A particle in a polyomino of 14 squares

· · · · · A ·
· · · B · C D
E · F G H I J
K L M · N · ·

A to N are unit squares. Bound the lowest eigenvalue λ of the continuum −∇² in the lettered region, with ψ = 0 on its walls. Where is the coarse lower bound's slack?

Bounds are rounded outwards (lower ones down, upper ones up). Gaps come from the printed bounds.

Enlarging the region lowers λ, so the enclosing 7×4 box gives λ ≥ π²(1/49 + 1/16) ≥ 0.8182. Rounding it into a disc of the same area 14 also lowers it (Faber–Krahn), so λ ≥ 2.4048²π/14 ≥ 1.297. Along a wall-to-wall chord of length ℓ, the kinetic energy is at least π²/ℓ² per unit probability. Summed over the axis-parallel chords through a point, 1/ℓ² is 1/25 + 1/9 = 34/225 in I; 1/25 + 1/4 = 29/100 in F, G, H and J; 1/9 + 1/4 = 13/36 in C, K and M; 1/4 + 1/4 = 1/2 in D; 1/9 + 1 = 10/9 in A and L; 1/4 + 1 = 5/4 in B, E and N. So λ ≥ 34π²/225 ≥ 1.491.

The inscribed 2×2 rectangle CDIJ gives λ ≤ π²/2 ≤ 4.935. A better trial state mixes the normalized ground states of three rectangles, each extended by zero: u₁ on CDIJ (2×2, level 4.935), u₂ on FGHIJ (5×1, level 10.27) and u₃ on ACI (1×3, level 10.97). Where they overlap, (∫uᵢuⱼ, ∫∇uᵢ·∇uⱼ) is (0.273, 0.784) for u₁u₂; (0.486, 1.74) for u₁u₃; (0.163, 0.244) for u₂u₃. These are rounded to the safe side, and ψ = 10u₁ + u₂ + u₃ has ∫ψ² ≥ 117.506 and ∫|∇ψ|² ≤ 565.708, so λ ≤ 4.815.

Hersch's method gives each shared edge its own number p, and adds p∫ψ² over that edge to the energy on one side and −p∫ψ² on the other, which changes nothing in total. Each square then separates into intervals with these Robin coefficients at their ends (∞ at walls), and λ is at least the lowest square's level. The table gives each interval's two coefficients and its ground state, with rounded constants and coordinates measured within the square, and adds up the exact levels, each rounded down.

square | x ends: ground state | y ends: ground state | level ≥
A | (∞, ∞): sin(πx) | (−2.4, ∞): sinh(2.36(1−y)) | 9.86 − 5.56 = 4.30
B | (∞, ∞): sin(πx) | (−2.4, ∞): sinh(2.36(1−y)) | 9.86 − 5.56 = 4.30
C | (∞, 0.5): sin(1.84x) | (−0.3, 2.4): sin(0.891(1−y) + 0.36) | 3.37 + 0.79 = 4.16
D | (−0.5, ∞): sin(1.17(1−x)) | (0.2, ∞): sin(1.69(1−y)) | 1.35 + 2.85 = 4.20
E | (∞, ∞): sin(πx) | (−2.4, ∞): sinh(2.36(1−y)) | 9.86 − 5.56 = 4.30
F | (∞, −1.1): sinh(0.553x) | (1.4, ∞): sin(2.15(1−y)) | −0.31 + 4.61 = 4.30
G | (1.1, −1.2): cosh(1.21x + 1.5) | (∞, 2.4): sin(2.36y) | −1.47 + 5.58 = 4.11
H | (1.2, −1.2): exp(1.2x) | (2.4, ∞): sin(2.36(1−y)) | −1.44 + 5.58 = 4.14
I | (1.2, 0.2): cos(1.04x − 0.85) | (∞, 0.3): sin(1.74y) | 1.09 + 3.03 = 4.12
J | (−0.2, ∞): sin(1.43(1−x)) | (∞, −0.2): sin(1.43y) | 2.05 + 2.05 = 4.10
K | (∞, −1.4): sinh(1.14x) | (∞, 2.4): sin(2.36y) | −1.31 + 5.58 = 4.27
L | (1.4, −2.3): cosh(2.31x + 0.70) | (∞, ∞): sin(πy) | −5.35 + 9.86 = 4.51
M | (2.3, ∞): sin(2.35(1−x)) | (∞, −1.4): sinh(1.14y) | 5.50 − 1.31 = 4.19
N | (∞, ∞): sin(πx) | (∞, −2.4): sinh(2.36y) | 9.86 − 5.56 = 4.30

Hence λ ≥ 4.10, set by J. Subdividing tightens this. Each row below uses the optimal p on its grid for the lower bound, and Rayleigh–Ritz with piecewise biquadratic functions for the upper one. Graded parts grow as 1:3:5:… from both ends.

parts per side | numbers p | functions | lower | upper | gap/upper | time
1 | 14 | 29 | 4.15 | 4.56 | 9.0% | 8 ms
2 equal | 84 | 169 | 4.29 | 4.50 | 4.7% | 20 ms
4 equal | 392 | 785 | 4.385 | 4.475 | 2.0% | 50 ms
8 equal | 1680 | 3361 | 4.429 | 4.469 | 0.90% | 0.2 s
8 graded | 1680 | 3361 | 4.446 | 4.466 | 0.45% | 0.2 s
16 graded | 6944 | 13889 | 4.4593 | 4.4648 | 0.12% | 0.8 s

The certificate's 4.10 closes 88% of the gap between the chords' 1.491 and the upper bound 4.4648.

With undivided squares, the best p makes all 14 levels equal, and their Lagrange multipliers act as probabilities. On the best trial state the 14 inequalities have a total slack of 4.4648 − 4.15 ≈ 0.31. The shares, uncertified, are:

square | multiplier | trial probability | slack
C | 28.3% | 28.5% | 24.9%
I | 28.8% | 27.9% | 50.2%
D | 18.6% | 21.1% | 4.9%
J | 15.9% | 19.7% | 0.7%
H | 5.6% | 1.8% | 14.8%
A | 1.3% | 0.8% | 3.3%
N | 0.9% | 0.1% | 0.6%
G | 0.5% | 0.1% | 0.5%
the other six together | 0.1% | <0.1% | 0.1%